Six protons and seven neutrons in the 0f7/2 shell with pairing and a quadrupole force: bounds on the lowest I = 5/2, T = 1/2 level

Six protons and seven neutrons occupy one j = 7/2 orbit, a finite basis of 16 states, as in the simplest model of ⁵³Fe on a ⁴⁰Ca core. In MeV,
H = −5 n₀ − 0.81 n₁ − 0.47 n₂ − 0.05 n₃ + 0.33 n₄ + 0.52 n₅ + 0.33 n₆ − 0.47 n₇,
where n_J counts the pairs of angular momentum J = 0, …, 7 (isospin 1 for even J, 0 for odd). The pair energies are those of a quadrupole–quadrupole attraction, rounded, with a further 4 MeV of attraction for J = 0. Bound E, the lowest of the two levels with total spin I = 5/2 and isospin T = 1/2.

Bounds are rounded outwards (lower ones down, upper ones up), and the certificate's collected terms down. Gaps and percentages come from the printed numbers.

⟨H⟩ depends only on the mean n_J ≥ 0, so minimizing it under any conditions that every state obeys bounds E from below. There are 13·12/2 = 78 pairs, so E ≥ 78·(−5) = −390. Written as a sum over pairs, T² fixes Y = n₀ + n₂ + n₄ + n₆ at T(T + 1)/2 + 3·13·11/8 = 54. Likewise I² fixes X = 2 n₁ + 6 n₂ + 12 n₃ + 20 n₄ + 30 n₅ + 42 n₆ + 56 n₇ at I(I + 1) + 13·11·j(j + 1) = 35/4 + 9009/4 = 2261. These sum rules give −164.91, at n₀ = 193/6, n₆ = 131/6 and n₇ = 24.

The square of the rank-k multipole operator (k = 2, …, 7) can't be negative. Recoupled into pairs, it is G_k = 13 + 2 Σ R_k(J) n_J ≥ 0, with R_k(J) = −8(−1)^J{7/2 7/2 J; 7/2 7/2 k} (a 6j symbol). The isovector one (k ≥ 1) is G′_k = 39 + 2 (Σ_(J even) − 3 Σ_(J odd)) R_k(J) n_J ≥ 0. The three holes form pairs too. In a channel of w = 2J + 1 (singlet) or 3(2J + 1) (triplet) states, reordering the operators counts h_J = n_J + w(1 − 2·13/16) ≥ 0 of them, so n₀ ≥ 15/8, n₁ ≥ 15/8, n₂ ≥ 75/8, n₃ ≥ 35/8, n₄ ≥ 135/8, n₅ ≥ 55/8, n₆ ≥ 195/8 and n₇ ≥ 75/8. The SO(5) quasi-spin Casimir gives n₀ = [(13 − v)(9 − v)/4 + t(t + 1) − 3/4]/8 at seniority v and reduced isospin t. State counting allows (v, t) = (3, 1/2), so n₀ = 15/8.

Of these 22 inequalities the minimum violates 14. Each step imposes the violated one that raises the bound most. Only the closest runners-up are named, and bounds come from the unrounded minima.
1. Imposing n₀ ≤ 15/8 gives E ≥ −31.73, at n₀ = 15/8, n₂ ≈ 35.34, n₆ ≈ 16.78 and n₇ = 24. In its place, G′₃ (which was −78) would give −83.03, G₇ (which was −51) would give −83.63 and G′₇ (which was −25) would give −86.67.
2. Imposing n₅ ≥ 55/8 gives E ≥ −20.95, at n₀ = 15/8, n₂ = 243/8, n₅ = 55/8, n₆ = 87/4 and n₇ = 137/8. In its place, n₄ ≥ 135/8 would give −23.48, G₄ (which was −15) would give −23.70 and G′₁ (which was −123) would give −24.03.
3. Imposing n₄ ≥ 135/8 gives E ≥ −12.70, at n₀ = 15/8, n₂ = 321/16, n₄ = 135/8, n₅ = 55/8, n₆ = 243/16 and n₇ = 137/8. In its place, G′₄ (which was −18) would give −12.85.
4. Imposing n₃ ≥ 35/8 gives E ≥ −6.59, at n₀ = 15/8, n₂ ≈ 14.715, n₃ = 35/8, n₄ = 135/8, n₅ = 55/8, n₆ ≈ 20.535 and n₇ = 51/4. In its place, G₆ (which was −6.9) would give −7.30.
5. Imposing n₆ ≥ 195/8 gives E ≥ −4.39, at n₀ = 15/8, n₁ ≈ 2.56, n₂ = 87/8, n₃ = 35/8, n₄ = 135/8, n₅ = 55/8, n₆ = 195/8 and n₇ ≈ 10.19. In its place, G′₁ (which was −28) would give −4.80.
Now all 22 hold. For a certificate, subtract the conditions with rounded multipliers, collect terms, and give all 78 pairs the lowest coefficient:
H ≥ H − 4.4922 (15/8 − n₀) − 1.1537 h₅ − 0.71185 h₄ − 0.69704 h₃ − 0.57333 h₆ − 0.31481 (Y − 54) − 0.0062963 (X − 2261)
≥ 59.7814 − 0.8227 n₀ − 0.8226 n₁ − 0.8226 n₂ − 0.8226 n₃ − 0.8226 n₄ − 0.8226 n₅ − 0.8226 n₆ − 0.8226 n₇
≥ 59.7814 − 78·0.8227 ≥ −4.39.
Leaving out one group at a time, the linear program falls to −11.02 without seniority and to −7.46 without the hole pairs, and can spare the G′_k, the even-rank G_k or the odd-rank G_k.

Trial states in this sector bound E from above. The best I = 5/2, T = 1/2 vector in 19 determinants (30 ms), with n_J ≈ 1.88, 2.79, 9.76, 4.92, 17.00, 6.92, 25.37, 9.38, gives E ≤ −3.29. (A state of greatest G₂ does as well, to two decimals.) The best vector's excess of 1.10 MeV over −4.39 comes from the certificate's terms (multiplier times value in the unrounded state), led by 0.57333·0.992 for h₆ (52%), 0.69704·0.541 for h₃ (34%), 0.71185·0.124 for h₄ (8%) and 1.1537·0.0401 for h₅ (4%). The other 2% is rounding and smaller terms.

For O of the form a†a†a† (T1) or a†a†a (T2), the three-body terms of O†O + OO† ≥ 0 cancel, which leaves 37 matrix conditions on the n_J, of size ≤ 8. Step 5 satisfies them all, so they gain nothing.
conditions | E ≥ | gap | time
sum rules | −164.91 | 2928% | <1 ms
linear program | −4.39 | 20% | 2 ms
+ T1 | −4.39 | 20% | 20 ms
+ T2 | −4.39 | 20% | 40 ms
Gaps to the upper bound are shares of the 5.52 MeV spread of the pair energies. So −4.39 ≤ E ≤ −3.29 MeV.

For 13 nucleons and I = 5/2, each isospin has its own value of Y, and so its own two lower bounds and upper bound:
T | levels | linear program | + T1, T2 | E ≤
1/2 | 2 | −4.39 | −4.39 | −3.29
3/2 | 1 | −3.31 | −3.31 | −3.21
The best trial state has T = 1/2, but these figures don't exclude T = 3/2 as the lowest.